Exactly solvable pieces for the spin-3/2 Heisenberg model on the diamond-decorated body-centred cubic lattice, J = (1, 1)

Spins 3/2 sit on the infinite body-centred cubic lattice with every bond replaced by a bonded pair of sites, each joined to both its ends. Its 3D cell has nine sites (A, B1 to B8), and B1(1,0,0) is B1 shifted by (1,0,0) cells. Each cell's 20 bonds form two symmetry classes:
class 1, J₁ = 1: A–B1, A–B1(1,0,0), A–B2, A–B2(−1,−1,−1), A–B3, A–B3(0,0,1), A–B4, A–B4(0,1,0), A–B5, A–B5(0,0,1), A–B6, A–B6(0,1,0), A–B7, A–B7(1,0,0), A–B8, A–B8(−1,−1,−1) (making a connected net)
class 2, J₂ = 1: B1–B7, B2–B8, B3–B5, B4–B6 (making dimers)
H = Σ J Sᵢ·Sⱼ counts each bond once, with ħ = 1. Bound the ground-state energy per site, e.

Decimal bounds are rounded outwards (lower ones down, upper ones up). Gaps and percentages come from the printed numbers.

Let cₖ be the mean of ⟨S·S⟩ over class k. The classes have 16/9 and 4/9 bonds per site, so e = (16/9)c₁ + (4/9)c₂. An operator inequality on a small piece, averaged over its symmetry copies, constrains c₁ and c₂ in any state. Minimizing e under such constraints gives a lower bound. A piece's sites are numbered as listed, and a sum of spins shares its letter with its quantum number.

Single bonds allow −15/4 ≤ c₁, c₂ ≤ 9/4, so e ≥ −25/3, with the optimum c = (−15/4, −15/4).

Stars.
(a) On the three-arm star {B1, A, B7, A(−1,0,0)}, K = S₂+S₃+S₄ and T = S₁+K give S₁·K = (1/2)T(T+1) − (1/2)K(K+1) − 15/8, with minimum −33/4 at (K, T) = (9/2, 3) (next −27/4 at (7/2, 2), then −21/4 at (5/2, 1)). Its bonds 1–2, 1–4 (class 1) and 1–3 (class 2) give 2c₁ + c₂ ≥ −33/4, which the last optimum's −45/4 violates.
(b) On the 16-arm star {A, B1, B2, B3, B4, B5, B6, B7, B8, B1(1,0,0), B3(0,0,1), B4(0,1,0), B5(0,0,1), B6(0,1,0), B7(1,0,0), B2(−1,−1,−1), B8(−1,−1,−1)}, K = S₂+…+S₁₇ and T = S₁+K give S₁·K = (1/2)T(T+1) − (1/2)K(K+1) − 15/8, with minimum −75/2 at (K, T) = (24, 45/2) (next −36 at (23, 43/2), then −69/2 at (22, 41/2)). Its 16 bonds of class 1 give 16c₁ ≥ −75/2, which the last optimum's −60 violates.
By (a) and (b), e = (4/9)(2c₁ + c₂) + (1/18)(16c₁) ≥ −11/3 − 25/12 = −23/4, now at c = (−75/32, −57/16).

Simplices.
(c) On the triangle {A, B1, B7}, T = S₁+S₂+S₃ gives S₁·S₂ + S₁·S₃ + S₂·S₃ = (1/2)T(T+1) − 45/8, with minimum −21/4 at T = 1/2 (next −15/4 at 3/2, then −5/4 at 5/2). Its bonds 1–2, 1–3 (class 1) and 2–3 (class 2) give 2c₁ + c₂ ≥ −21/4, which the last optimum's −33/4 violates.
By (b) and (c), e = (1/18)(16c₁) + (4/9)(2c₁ + c₂) ≥ −25/12 − 7/3 = −53/12, now at c = (−75/32, −9/16).

Complete multipartite pieces.
(d) On the square {A, A(1,0,0), B1(1,0,0), B7(1,0,0)} (opposite corners first), K = S₁+S₂, L = S₃+S₄ and T = K+L give K·L = (1/2)T(T+1) − (1/2)L(L+1) − (1/2)K(K+1), with minimum −12 at (K, L, T) = (3, 3, 0) (next −11 at (3, 3, 1)). Its four bonds of class 1 give 4c₁ ≥ −12, which the last optimum's −75/8 satisfies.
They gain nothing, as c = (−75/32, −9/16) still satisfies the one inequality kept for these pieces.

Pieces with weighted inner bonds.
(e) On the braced square {A, A(1,0,0), B1(1,0,0), B7(1,0,0)}, K = S₁+S₂, L = S₃+S₄ and T = K+L give 3K·L + 4S₃·S₄ = (3/2)T(T+1) + (1/2)L(L+1) − (3/2)K(K+1) − 15, with minimum −27 at (K, L, T) = (3, 2, 1) and (3, 3, 0) (next −24 at (3, 3, 1)). Its bonds 1–3, 1–4, 2–3, 2–4 (class 1) and 3–4 (class 2), counted with their weights, give 12c₁ + 4c₂ ≥ −27, which the last optimum's −243/8 violates.
By (b) and (e), e = (1/36)(16c₁) + (1/9)(12c₁ + 4c₂) ≥ −25/24 − 3 = −97/24, now at c = (−75/32, 9/32).

Trial states give upper bounds.
Put B1, B2, B3, B4, B5, B6, B7 and B8 down and A up in every cell. Then 16 of 16 and 0 of 4 bonds are antiparallel, so c = (−9/4, 9/4) and e ≤ −3.
On each antiparallel bond, with i up and j down, now apply exp(−2iθ SˣᵢSʸⱼ), and write s = sin θ, u = cos θ. These gates commute, and a partner of spin S shortens a site's mean spin by u^(2S). Summing 2S over a site's partners gives m = 48 (A) and 6 (B1, B2, B3, B4, B5, B6, B7, B8). With g = uᵐ⁻¹, a gated bond's ⟨S·S⟩ is multiplied by gᵢgⱼ + s(gᵢ + gⱼ), and any other's by u^(2S) for each partner that its ends don't share:
  c₁ = −(9/4)u⁵² − (9/4)su⁵ − (9/4)su⁴⁷
  c₂ = 9/4
At s = 0.04, c ≈ (−2.33456, 2.25) and e ≤ −3.1503.

Each row keeps the pieces above it, except in the last column. Gaps run from the exact fractions above to the −3.1503 of the gated state, relative to its magnitude.
pieces added | inequalities kept for these pieces (the strongest for each left side) | e ≥ | gap | e ≥ from these and single bonds
single bonds | 4 | −8.3334 | 165% | −8.3334
stars | 3 | −5.7500 | 83% | −5.7500
simplices | 1 | −4.4167 | 40% | −5.6667
complete multipartite pieces | 1 | −4.4167 | 40% | −7.0000
pieces with weighted inner bonds | 23 | −4.0417 | 28% | −4.3334
The last column also rests on:
  for simplices, e = (8/9)c₁ + (4/9)(2c₁ + c₂) ≥ −10/3 − 7/3 = −17/3
  for complete multipartite pieces, e = (4/9)c₂ + (4/9)(4c₁) ≥ −5/3 − 16/3 = −7
  for pieces with weighted inner bonds, e = (4/27)(−c₂) + (4/27)(12c₁ + 4c₂) ≥ −1/3 − 4 = −13/3
Of the inequalities kept in all rows together, 23 aren't printed above, as no bound in the table needs them.

So −4.0417 ≤ e ≤ −3.1503. The gated state leaves slack 0.1470 in (b) and 7.9853 in (e). Multiplied by 1/36 and 1/9, that is 0.5% and 99.5% of the gap of 0.8914. With e ≤ −3.1503, the inequalities above force −2.344 ≤ c₁ ≤ −0.919; c₂ ≥ −3.412.

Varying J₂ alone also uses:
  4c₁ + 2c₂ ≥ −19/2, from weights 2 (3–4) and 1 (1–3, 1–4, 2–3, 2–4) on the braced square {A, A(1,0,0), B1(1,0,0), B7(1,0,0)}
The bound is then a broken line:
J₂ | optimal c | e ≥
0 to 4/3 | (−75/32, 9/32) | −25/6 + (1/8)J₂
4/3 to 2 | (−2, −3/4) | −32/9 − (1/3)J₂